Ground-state bootstrap of a circuit of five Josephson junctions on four islands

Superconducting islands 1, 2, 3 and 4 and the ground, 0, are joined by the junctions 1–3, 1–4, 2–0, 2–4 (area 0.75) and 3–4 (flux phase π). A junction of the default area, 1, has capacitance C and Josephson energy 3, in units of e²/2C. A further capacitance C joins each of 1–0, 2–0, 3–0 and 4–0. H = 4nᵀc⁻¹n + V, where c is the capacitance matrix in units of C, nⱼ = −i ∂/∂φⱼ counts Cooper pairs, with no cut-off, and
  V = −3 cos φ₂ − 3 cos(φ₁ − φ₄) − 3 cos(φ₁ − φ₃) − 2.25 cos(φ₂ − φ₄) + 3 cos(φ₃ − φ₄).
Bound the ground energy E₀ on both sides.

Bounds, including derived ones, are rounded outwards (lower ones down, upper ones up). Gaps and growth factors come from the printed numbers.

Here c = [3, 0, −1, −1; 0, 2.75, 0, −0.75; −1, 0, 3, −1; −1, −0.75, −1, 3.75], so the charging energy is (53n₁² + 12n₁n₂ + 50n₁n₃ + 44n₁n₄ + 44n₂² + 12n₂n₃ + 24n₂n₄ + 53n₃² + 44n₃n₄ + 44n₄²)/28. The ground state is invariant under (φ₁, φ₂, φ₃, φ₄) → (−φ₁, −φ₂, −φ₃, −φ₄) and (φ₁, φ₃) → (φ₃ + π, φ₁ + π). For an angle θ, write i[H, θ] = 2κm with [θ, m] = i, and V′ = i[m, V]. The stationarity of m sin tθ is the recursion 2κt⟨m cos tθ m⟩ = ⟨V′ sin tθ⟩ − ½κt³⟨cos tθ⟩. For instance, at t = 1:
  θ = φ₁ − φ₄: κ = 53/28, m = (31n₁ − 6n₂ + 3n₃ − 22n₄)/53, V′ = (−18 sin φ₂ + 159 sin(φ₁ − φ₄) + 84 sin(φ₁ − φ₃) + 36 sin(φ₂ − φ₄) − 75 sin(φ₃ − φ₄))/53
    ⟨m cos θ m⟩ = (4452 − 2809⟨cos(φ₁ − φ₄)⟩ − 2100⟨cos(φ₁ − φ₃)⟩ + 1008⟨cos(φ₁ − φ₂)⟩ + 2352⟨cos(φ₃ − φ₄)⟩ + 504⟨cos(φ₁ + φ₂ − φ₄)⟩ − 504⟨cos(φ₁ − φ₂ − φ₄)⟩ − 4452⟨cos(2φ₁ − 2φ₄)⟩ − 2352⟨cos(2φ₁ − φ₃ − φ₄)⟩ − 1008⟨cos(φ₁ + φ₂ − 2φ₄)⟩ + 2100⟨cos(φ₁ + φ₃ − 2φ₄)⟩)/11236
  θ = φ₁ − φ₃: κ = 2, m = 0.5n₁ − 0.5n₃, V′ = 1.5 sin(φ₁ − φ₄) + 3 sin(φ₁ − φ₃) + 1.5 sin(φ₃ − φ₄)
    ⟨m cos θ m⟩ = (6 − 3⟨cos(φ₁ − φ₄)⟩ − 4⟨cos(φ₁ − φ₃)⟩ + 3⟨cos(φ₃ − φ₄)⟩ − 3⟨cos(2φ₁ − φ₃ − φ₄)⟩ − 6⟨cos(2φ₁ − 2φ₃)⟩ + 3⟨cos(φ₁ − 2φ₃ + φ₄)⟩)/16

For a real periodic F, H is the local energy ε = (H exp F)/exp F plus a positive form in the operators ∂ⱼ − ∂ⱼF. Take
  F = 0.79 cos φ₂ + 0.67 cos(φ₁ − φ₄) + 0.64 cos(φ₁ − φ₃) + 0.42 cos(φ₂ − φ₄) − 0.67 cos(φ₃ − φ₄)
  ∂₁F = −0.67 sin(φ₁ − φ₄) − 0.64 sin(φ₁ − φ₃)
  ∂₂F = −0.79 sin φ₂ − 0.42 sin(φ₂ − φ₄)
  ∂₃F = 0.64 sin(φ₁ − φ₃) + 0.67 sin(φ₃ − φ₄)
  ∂₄F = 0.67 sin(φ₁ − φ₄) + 0.42 sin(φ₂ − φ₄) − 0.67 sin(φ₃ − φ₄)
  ε = (−1092710 − 984800 cos φ₂ − 212352 cos φ₄ − 729672 cos(φ₁ − φ₄) − 738750 cos(φ₁ − φ₃) − 90048 cos(φ₁ − φ₂) + 274604 cos 2φ₂ − 722400 cos(φ₂ − φ₄) + 90048 cos(φ₂ − φ₃) + 729672 cos(φ₃ − φ₄) − 63516 cos(φ₁ + φ₂ − φ₄) + 63516 cos(φ₁ − φ₂ − φ₄) + 212352 cos(2φ₂ − φ₄) + 63516 cos(φ₂ + φ₃ − φ₄) − 63516 cos(φ₂ − φ₃ + φ₄) + 237917 cos(2φ₁ − 2φ₄) + 240128 cos(2φ₁ − φ₃ − φ₄) + 229376 cos(2φ₁ − 2φ₃) + 90048 cos(φ₁ + φ₂ − 2φ₄) − 224450 cos(φ₁ + φ₃ − 2φ₄) − 240128 cos(φ₁ − 2φ₃ + φ₄) + 112896 cos(2φ₂ − 2φ₄) − 90048 cos(φ₂ + φ₃ − 2φ₄) + 237917 cos(2φ₃ − 2φ₄))/560000
A sum of squares proves ε ≥ −5.9, so E₀ ≥ −5.9.

At level L, an operator O combines products of up to L of V's exponentials, and of up to L − 1 with one nⱼ. Every state has ⟨O†O⟩ ≥ 0, and the ground state is stationary and has ⟨O†[H, O]⟩ ≥ 0 too. The least and greatest ⟨H⟩ that they allow bound E₀, by exactly checked semidefinite duals. The gap is from the lower bound to the best trial energy, relative to the energy gained from V, −E₀ ≈ 4.81.

L | operators | lower, from ⟨O†O⟩ alone | lower | upper | gap | seconds
1 | 15 | −5.73 | −5.38 | none | 0.12 | 0.2
2 | 99 | −4.887 | −4.834 | −2.65 | 0.0052 | 23

Trial states give E₀ ≤ −3.29 (a product state) and E₀ ≤ −4.809 (all |nⱼ| ≤ 6). With constraints left out at level 2:

restriction | lower | distance from the best trial energy grows by
⟨O†[H, O]⟩ ≥ 0 only at level 1, stationarity kept | −4.883 | ×3.0
no new operator uses φ₁ − φ₃ | −4.869 | ×2.4
no new operator uses φ₂ − φ₄ | −4.96 | ×6.0

The constraints bound other means too. The last two columns are uncertified.

mean of | certified at level 2, with ⟨H⟩ ≤ the trial energy | an optimum of ⟨O†O⟩ ≥ 0 at level 1 | product state
cos(φ₁ − φ₃) | [0.20, 0.38] | 0.37 | 0.056
cos(φ₁ − φ₄) | [0.314, 0.405] | 0.40 | 0.30
cos φ₂ | [0.735, 0.764] | 0.76 | 0.80
cos(φ₂ − φ₄) | [0.620, 0.680] | 0.68 | 0.62

O = −sin(φ₁ − φ₄) + 0.9 sin(φ₁ − φ₃) − sin(φ₃ − φ₄) has zero mean, ⟨O[H, O]⟩ ≤ 3.152 and ⟨O²⟩ ≥ 2.814, so E₁ − E₀ ≤ 1.121 (diagonalization gives 0.783). With a flux phase of 0 on junction 3–4 instead, level 2 and a trial state put E₀ in [−7.722, −7.698], lower by at least 2.86. The harmonic approximation min V + ½Σω, with min V ≈ −9.75 and ω ≈ 1.55, 3.00, 3.10, 4.01, gives −3.92, which is provably too high.